Certifying the spin gap of a C₁₂H₁₀ hydrocarbon with one square and one octagon in the Pariser–Parr–Pople model

The molecule is C₁₂H₁₀, with the SMILES C=C1C2=C(C=CC=CC=C2)C1=C. Its 12 carbons, numbered in that order, have one π orbital each, and the 13 bonds are 1–2–…–10, 11–12, 2–11, 3–10 and 4–11. The Hamiltonian is H = −t Σ hᵢⱼ + U Σ nᵢ↑nᵢ↓ + Σ Vᵢⱼ(nᵢ − 1)(nⱼ − 1), where hᵢⱼ = Σσ (c†ᵢσ cⱼσ + h.c.) hops along a bond. Here t = 2.4 eV and U = 8 eV. The geometry is idealized as flat, with bonds of 1.4 Å, regular rings and radial bonds from the rings. The last sum has each pair of atoms once. At r Å apart, Vᵢⱼ is the screened form U/(2√(1 + 0.6117r²)) rounded to 0.01 eV, which at the shortest distances gives 2.70 eV at 1.40 Å, 2.17 eV at 1.98 Å and 1.77 eV at 2.59 Å.

For 12 π electrons in this finite lattice model, E(S) is the lowest energy with total spin S. Which spin lies lowest, and by how much?

Bounds are rounded outwards (lower ones down, upper ones up). Gaps and ratios come from the rounded numbers.

The Hückel levels are ±5.920, ±4.266, ±3.520, ±2.400, ±1.866 and 0 (twice) eV, so 12 free electrons leave an open shell, with two in the two orbitals at 0 eV. That level is spanned by |1⟩ − |3⟩ + |5⟩ − |7⟩ + |9⟩ and |4⟩ − |6⟩ + |8⟩ − |10⟩ − |12⟩, which share no atom. Atoms 1, 3, 5, 7, 9 and 11 form one sublattice, against six in the other, so Ovchinnikov's rule suggests S = 0. The table has the first four of the seven possible spins.

S | multiplets | free electrons | E(S) ≤ (Lanczos vector)
0 | 226,512 | −35.94 | −23.137
1 | 382,239 | −35.94 | −22.668
2 | 196,625 | −32.21 | −20.405
3 | 44,044 | −27.41 | −17.311

The trial states suggest Δ = E(1) − E(0) ≈ 0.469 eV, but a positive lower bound on Δ needs a lower bound on E(1) above −23.137 eV. We minimize ⟨H⟩ over moments for which ⟨A†B⟩ is a positive semidefinite matrix, and verify the dual solution in interval arithmetic. The sector enters as ⟨A†Z⟩ = 0 for Z = Σnᵢ − 12 and the total Sᶻ − S and S⁺, which annihilate a multiplet's top state. Moments are averaged over particle–hole conjugation and the symmetry (1↔12, 2↔11, 3↔4, 5↔10, 6↔9, 7↔8). Rung 0 draws A and B from 1, cᵢσ, nᵢ, nᵢ↑nᵢ↓, cᵢ↑cᵢ↓ and the spins Sᵢ, and each later rung adds a family, all together with adjoints, spin-rotated images and i ↔ j.

rung | added | moments | seconds | E(0) ≥ | E(1) ≥ | Δ ≥ | Δ ≤
0 | – | 171 and 294 | 0.2 | −35.945 | −35.945 | −12.808 | 13.277
1 | nᵢ↓cᵢ↑ on the 12 atoms | 222 and 396 | 0.3 | −26.461 | −25.699 | −2.562 | 3.793
2 | c†ᵢσ cⱼσ′ and cᵢσ cⱼσ′ on the 13 bonds | 512 and 1054 | 2.9 | −25.473 | −24.548 | −1.411 | 2.805
3 | Sᶻᵢcⱼ↑ + S⁻ᵢcⱼ↓ on the 13 bonds | 707 and 1439 | 6.0 | −24.347 | −23.814 | −0.677 | 1.679
4 | nᵢcⱼ↑ on the 13 bonds | 1022 and 2072 | 16 | −24.175 | −23.570 | −0.433 | 1.507
5 | c†ⱼ↓cᵢ↑cᵢ↓ on the 13 bonds | 1457 and 2944 | 33 | −24.073 | −23.457 | −0.320 | 1.405

No rung proves Δ > 0: the last leaves 0.789 eV between the bounds on E(1), which is 1.7 times the expected gap. The differences of each rung's two lower bounds, 0.762, 0.925, 0.533, 0.605 and 0.616 eV from rung 1 on, are only estimates. At rung 4, a rotation-invariant mixture with only ⟨S²⟩ ≥ 2 has 1022 moments and gives E(1) ≥ −24.178 eV, a loss of 0.608 eV. Keeping Sᶻ = 1 but dropping the condition on S⁺ gives −23.572 eV, a loss of 0.002 eV.

Some uncertified moments at rung 5, beside the symmetry-averaged trial states', are:

moment | S = 0, optimum | S = 0, trial | S = 1, optimum | S = 1, trial
⟨Sᶻ₁⟩ | 0.000 | 0.000 | 0.150 | 0.117
⟨Sᶻ₂⟩ | 0.000 | 0.000 | −0.005 | −0.030
⟨Sᶻ₃⟩ | 0.000 | 0.000 | 0.093 | 0.110
⟨Sᶻ₅⟩ | 0.000 | 0.000 | 0.086 | 0.096
⟨Sᶻ₆⟩ | 0.000 | 0.000 | 0.090 | 0.106
⟨Sᶻ₇⟩ | 0.000 | 0.000 | 0.087 | 0.101
⟨h₁₂⟩ | 1.432 | 1.497 | 1.335 | 1.462
⟨h₂₃⟩ | 0.785 | 0.725 | 0.808 | 0.764
⟨h₂,₁₁⟩ | 0.680 | 0.624 | 0.716 | 0.617
⟨h₃₄⟩ | 0.854 | 0.851 | 0.809 | 0.818
⟨h₃,₁₀⟩ | 1.107 | 1.095 | 1.097 | 1.092
⟨h₅₆⟩ | 1.145 | 1.118 | 1.145 | 1.143
⟨h₆₇⟩ | 1.141 | 1.122 | 1.125 | 1.111
⟨h₇₈⟩ | 1.141 | 1.112 | 1.145 | 1.142
electrons per orbital at −2.400 | 1.892 | 1.864 | 1.854 | 1.862
electrons per orbital at −1.866 | 1.841 | 1.832 | 1.757 | 1.831
electrons per orbital at 0.000 | 1.000 | 1.000 | 1.000 | 1.000
electrons per orbital at 1.866 | 0.160 | 0.168 | 0.243 | 0.169

For the plain Hubbard model on the same graph, in units of t, the first rungs give these lower bounds on Δ.

model | E(0) ≤ | E(1) ≤ | difference | rung 1 | rung 2 | rung 3 | rung 4
Hubbard, U = 1t | −12.327 | −12.286 | 0.041 | −0.138 | −0.137 | −0.054 | −0.039
Hubbard, U = 2t | −10.164 | −10.032 | 0.132 | −0.421 | −0.411 | −0.136 | −0.110
Hubbard, U = 4t | −7.106 | −6.856 | 0.250 | −0.869 | −0.829 | −0.255 | −0.223